An exciton in an anisotropic sheet

The reduced masses along x and y are 1 and 4/3. In effective atomic units H = ½p_x² + 0.375p_y² − 1/r. Enclose E, the second level with even parity under x → −x and odd parity under y → −y, in the 2D continuum.

Bounds are rounded outwards (lower ones down, upper ones up), and each ε up to which W ≥ 0 is proved is rounded down. Gaps and percentages come from the printed numbers.

Lowering every inverse mass to 0.75 leaves a Coulomb level with n = 5/2, so E ≥ −1/(2·0.75·2.5²) ≥ −0.10667.

To prove E ≥ ε, show that H − ε has at most one negative eigenvalue. For a share t of the kinetic energy, write H − ε = [t(p² + λ²)/2 − 1/r] + W. The bracket is diagonal in the Sturmians, which are Coulomb functions with the common exponent λ and ⟨1/r⟩ = 1. Its entries are tλn − 1, with n = radial nodes + |m| + ½, so only the first few are negative. W is a sum of squares ‖Xψ‖². Projecting each Xψ on a few Sturmians can only lower it, and leaves a finite matrix (Bazley–Fox).

Take t = 0.75, λ = 0.52 and ε = −0.10141, so that W = 0.125p_x² + 0.00001. Drop the last term, which is positive. Let c₁ to c₁₂ be ψ's coefficients on (n, abs(m)) = (3/2, 1), (5/2, 1), (7/2, 1), (7/2, 3), (9/2, 1), (9/2, 3), (11/2, 1), (11/2, 3), (11/2, 5), (13/2, 1), (13/2, 3), (13/2, 5). The bracket is nonnegative on all others, and on these it gives
  −0.415c₁² − 0.025c₂² + 0.365c₃² + 0.365c₄² + 0.755c₅² + 0.755c₆² + 1.145c₇² + 1.145c₈² + 1.145c₉² + 1.535c₁₀² + 1.535c₁₁² + 1.535c₁₂².
Projected on n ≤ 11/2, the term in p_x² adds
  0.02403(c₁ + (65√3/207)c₂ − (7√6/207)c₃ − 1.497c₄ − (√10/23)c₅ − (2√70/23)c₆ − 0.2058c₇ − 0.4446c₈ − (5√21/207)c₁₀ − (√210/69)c₁₁)²
  + 0.03062(c₂ + (11√2/26)c₃ + 0.1545c₄ − (3√30/65)c₅ − (6√210/65)c₆ − (11√5/65)c₇ − 0.8175c₈ − (√7/13)c₁₀ − (3√70/65)c₁₁)²
  + 0.03438(c₃ + (√15/15)c₄ + (7√15/55)c₅ + (√105/55)c₆ − (√10/5)c₇ − (2√105/15)c₈ − (√14/11)c₁₀ − (6√35/55)c₁₁)²
  + 0.05561(c₄ + (9√7/77)c₆ − (√7/14)c₈ − (3√35/14)c₉ − (3√21/154)c₁₁ − 0.3822c₁₂)²
  + 0.03102(c₅ + (√7/7)c₆ − (√210/21)c₁₀ − (2√21/7)c₁₁)²
  + 0.05318(c₆ − (√3/6)c₁₁ − (√55/6)c₁₂)².
The sum has the diagonal −0.391, 0.0127, 0.411, 0.477, 0.797, 0.887, 1.16, 1.24, 1.23, 1.56, 1.61, 1.62. Eliminating c₁₂ down to c₁ gives the pivots 1.62, 1.61, 1.55, 1.23, 1.23, 1.16, 0.882, 0.794, 0.472, 0.405, 0.0079, −0.409. With only one negative pivot, E ≥ −0.10141.

Now every square is projected on n ≤ N + 1 and abs(m) ≤ max abs(m) + 1. The upper bound is Rayleigh–Ritz's on n ≤ N, with its own λ, and both are checked in interval arithmetic.
N | max abs(m) | functions | λ | t | lower | upper | gap/binding | seconds, given λ
5/2 | 2 | 2 | 0.5 | 0.74 | −0.1023 | −0.09842 | 0.039 | 0.04
7/2 | 3 | 4 | 0.5 | 0.74 | −0.1006 | −0.09861 | 0.020 | 0.03
11/2 | 5 | 9 | 0.5 | 0.74 | −0.09962 | −0.099216 | 0.0041 | 0.03
15/2 | 7 | 16 | 0.5 | 0.74 | −0.09940 | −0.099249 | 0.0015 | 0.04
21/2 | 10 | 30 | 0.5 | 0.74 | −0.099304 | −0.0992593 | 4.5e-4 | 0.05
29/2 | 11 | 54 | 0.5 | 0.74 | −0.099275 | −0.0992599 | 1.5e-4 | 0.04
41/2 | 13 | 98 | 0.5 | 0.74 | −0.0992641 | −0.09926003 | 4.1e-5 | 0.06
57/2 | 16 | 168 | 0.5 | 0.74 | −0.0992613 | −0.09926004 | 1.3e-5 | 0.1
81/2 | 20 | 310 | 0.5 | 0.74 | −0.09926036 | −0.099260046 | 3.2e-6 | 0.2
113/2 | 25 | 572 | 0.5 | 0.74 | −0.099260133 | −0.099260046 | 8.8e-7 | 0.6
The binding energy obeys 0.099260046 ≤ −E ≤ 0.099260133, and relative gaps use its lower end. The earlier lower bounds fall short of the best upper one by 7.5% (heaviest mass) and 2.2% (the worked projection).

At N = 57/2 and ε = −0.0992613, W = 0.13p_x² + 0.005p_y² + 0.0067613. Without the term in p_x², the bound is −0.1071; without p_y², the bound is −0.1003.

Keeping only the lowest angular momenta, at N = 57/2 and the same λ, with t searched afresh:
max abs(m) | its weight in ψ at N = 113/2 (uncertified) | lower | upper
1 | 0.99637 | −0.09939 | −0.09846
3 | 0.00360 | −0.0992623 | −0.0992519
5 | 2.3e-5 | −0.0992613 | −0.09925998
7 | 1.3e-7 | −0.0992613 | −0.09926004
9 | 6.5e-10 | −0.0992613 | −0.09926004

At N = 57/2 and λ = 0.5, a small t leaves more Sturmians with tλn < 1, and a large t makes W ≥ 0 fail sooner:
t | 1/(tλ) | W ≥ 0 is proved up to ε = | lower
0.07 | 28.6 | −0.00875 | none found
0.2 | 10.0 | −0.02500 | −0.099271
0.4 | 5.00 | −0.05000 | −0.0992660
0.74 | 2.70 | −0.09250 | −0.0992613

The best Ritz function's moments (uncertified) are ⟨1/r⟩ ≈ 0.199, ⟨x²⟩ ≈ 16.0, ⟨y²⟩ ≈ 44.9, ⟨p_x²⟩ ≈ 0.0498 and ⟨p_y²⟩ ≈ 0.198.

Other levels, bounded the same way:
sector | level | lower | upper | level − E ≥ | ≤
even in x, even in y | 1 | −2.30499 | −2.30468 | −2.20573 | −2.20541
odd in x, even in y | 1 | −0.238216 | −0.238192 | −0.138956 | −0.138931
odd in x, odd in y | 1 | −0.092016 | −0.092014 | 0.007244 | 0.007247
even in x, odd in y | 1 | −0.275029 | −0.275026 | −0.175769 | −0.175765

Varying the mass along y:
mass along y | binding at least | at most
0.4 | 0.040609 | 0.040612
14/15 | 0.075966 | 0.075970
4/3 | 0.099260 | 0.099261
28/15 | 0.127593 | 0.127603